Confining the equilibrium size of ³B₃u in two electrons on four charges 2/3 (60° rhombus)

Two electrons move in the continuum around fixed point charges: X(1), X(2), X(3) and X(4) go round a rhombus of side R, whose angle at X(1) is 60°. In atomic units Ĥ = h₁ + h₂ + 1/r₁₂ + C/R, with h = −∇²/2 − (2/3)/r_X(1) − (2/3)/r_X(2) − (2/3)/r_X(3) − (2/3)/r_X(4). Here C/R is the centres' exact repulsion, so C is 5·(4/9)/1 + (4/9)/1.732 ≈ 2.479. The point group is D2h, with X(1) at (0.87, 0, 0)R, X(2) at (0, 0.50, 0)R, X(3) at (−0.87, 0, 0)R and X(4) at (0, −0.50, 0)R. E(R) is the lowest level in ³B₃u (transforming like x). Where is its minimum, with the shape held fixed?

Bounds are rounded outwards (lower ones down, upper ones up), C is rounded down in the bound for small R, and each chord's constant term comes from its rounded slope. Gaps and percentages come from the printed numbers, and the gaps are rounded up.

At each size, h is replaced by certified lower bounds on its levels, and 1/r₁₂ by the smaller (Q r₁₂ Q)⁻¹ on a set Q of orbital pairs. That is Bazley's lower bound on E, and it also gives a ρ below the next level. A normalized ψ of K correlated Gaussians gives the upper bound λ, with residual r = (Ĥ − λ)ψ. For a shift c that makes Ĥ + c positive, (Ĥ − E)(Ĥ − ρ)/(Ĥ + c) ≥ 0. This weighted form of Temple's inequality puts E within the gap μ(ρ + c)/(ρ − λ) of λ, for a certified μ ≥ ⟨r|(Ĥ + c)⁻¹|r⟩, rounded up far enough to cover the rounding of λ. An uncertified scan with a small basis locates the well and guides the choice of sizes. At R = 3, where ρ = −0.342 and c = 1.884:

K | λ | weighted gap
8 | −0.6278 | 0.00538·1.542/0.2858 ≤ 0.0291
16 | −0.62979 | 0.00104·1.542/0.28779 ≤ 0.00558
32 | −0.630146 | 0.000161·1.542/0.288146 ≤ 0.000862
64 | −0.630204 | 2.03×10⁻⁵·1.542/0.288204 ≤ 0.000109
128 | −0.6302111 | 2.42×10⁻⁶·1.542/0.2882111 ≤ 0.0000130
256 | −0.63021183 | 3.28×10⁻⁷·1.542/0.28821183 ≤ 0.00000176

The well's lowest upper bound is U = −0.63021183, at R = 3. Other sizes, each with its own c, can do with fewer Gaussians where they lie well above that:

R | Bazley | ρ | K | λ | weighted gap | best lower bound L | seconds
1.4 | −0.3578 | −0.022 | 8 | −0.3494 | 0.00782·2.908/0.3274 ≤ 0.0695 | −0.3578 | 15
2.45 | −0.6186 | −0.313 | 32 | −0.61608 | 0.000186·1.726/0.30308 ≤ 0.00106 | −0.61714 | 15
2.86 | −0.6315 | −0.338 | 128 | −0.6294636 | 2.37×10⁻⁶·1.586/0.2914636 ≤ 0.0000129 | −0.6294765 | 40
2.97 | −0.6320 | −0.342 | 256 | −0.63017040 | 3.09×10⁻⁷·1.534/0.28817040 ≤ 0.00000165 | −0.63017205 | 130
2.995 | −0.6321 | −0.343 | 256 | −0.63020910 | 3.04×10⁻⁷·1.54/0.28720910 ≤ 0.00000164 | −0.63021074 | 130
3 | −0.6321 | −0.342 | 256 | −0.63021183 | 3.28×10⁻⁷·1.542/0.28821183 ≤ 0.00000176 | −0.63021359 | 130
3.018 | −0.6333 | −0.343 | 256 | −0.63020832 | 3.15×10⁻⁷·1.526/0.28720832 ≤ 0.00000168 | −0.63021000 | 130
3.05 | −0.6334 | −0.345 | 256 | −0.63015185 | 3.55×10⁻⁷·1.513/0.28515185 ≤ 0.00000189 | −0.63015374 | 120
3.2 | −0.6324 | −0.349 | 64 | −0.629114 | 1.96×10⁻⁵·1.487/0.280114 ≤ 0.000105 | −0.629219 | 19
3.8 | −0.6190 | −0.358 | 32 | −0.616658 | 0.000177·1.38/0.258658 ≤ 0.000945 | −0.617603 | 14
6.5 | −0.5396 | −0.468 | 8 | −0.5346 | 0.00557·1.261/0.0666 ≤ 0.1055 | −0.5396 | 12
14 | −0.4728 | −0.464 | 8 | −0.47215 | 0.000339·1.449/0.00815 ≤ 0.06028 | −0.4728 | 35
30 | −0.4574 | −0.454 | 8 | −0.45703 | 0.000305·1.554/0.00303 ≤ 0.15643 | −0.4574 | 23

Scaling lengths by R turns R²Ĥ into a kinetic energy plus R times a fixed potential, so R²E is concave and lies above its chords. Between sizes a and b, R²(E − U) is therefore at least its own chord less |U|(R − a)(b − R). Give each size with L > U the reach w = R√((L − U)/|U|), rounded down. By Cauchy–Schwarz, E stays above U between two sizes whose reaches add up to more than the step between them:

R | L − U | w | w + next w, against the step
1.4 | 0.27241183 | 0.92 | 1.272 > 1.05
2.45 | 0.01307183 | 0.352 | 0.4496 > 0.41
2.86 | 0.00073533 | 0.0976 | 0.1211 > 0.11
2.97 | 0.00003978 | 0.0235 | 0.02743 > 0.025
2.995 | 0.00000109 | 0.00393 | —
3 | −0.00000176 | no reach | —
3.018 | 0.00000183 | 0.00514 | 0.03434 > 0.032
3.05 | 0.00005809 | 0.0292 | 0.1562 > 0.15
3.2 | 0.00099283 | 0.127 | 0.664 > 0.6
3.8 | 0.01260883 | 0.537 | 2.997 > 2.7
6.5 | 0.09061183 | 2.46 | 9.45 > 7.5
14 | 0.15741183 | 6.99 | 22.69 > 16
30 | 0.17281183 | 15.7 | —

For small R, uniting the centres and dropping the electrons' repulsion (1s 2s, charge 8/3) gives E ≥ −40/9 + 2.4788/R, which is at least −0.32 up to R = 0.6. Its reach there is 0.42, and 1.34 > 0.8 joins it to R = 1.4. For large R, the lowest level of h is above −0.2890 at R = 30 and never falls on stretching (Lieb and Simon), so from there on E ≥ −0.5780 > U. Over all R, then, E is lowest between R = 2.995 and 3.018 (±0.38%). The chords there, rounded down to R²E ≥ 5.67780785 − 3.78324339R and 5.70050403 − 3.79080878R, keep E above −0.6302136 and −0.6302176, so that minimum is in [−0.6302176, −0.63021183]. The minimum is between 0.18576738 and 0.1857732 below separated centres with one 1s electron on a charge 2/3 and one 1s electron on another charge 2/3 (−2/9 − 2/9 = −4/9), a depth known to ±0.0016%. Other ways of breaking up, or of changing shape, may lie lower. Bazley's bounds alone first exceed U at R = 2.45 and 3.8, going outwards.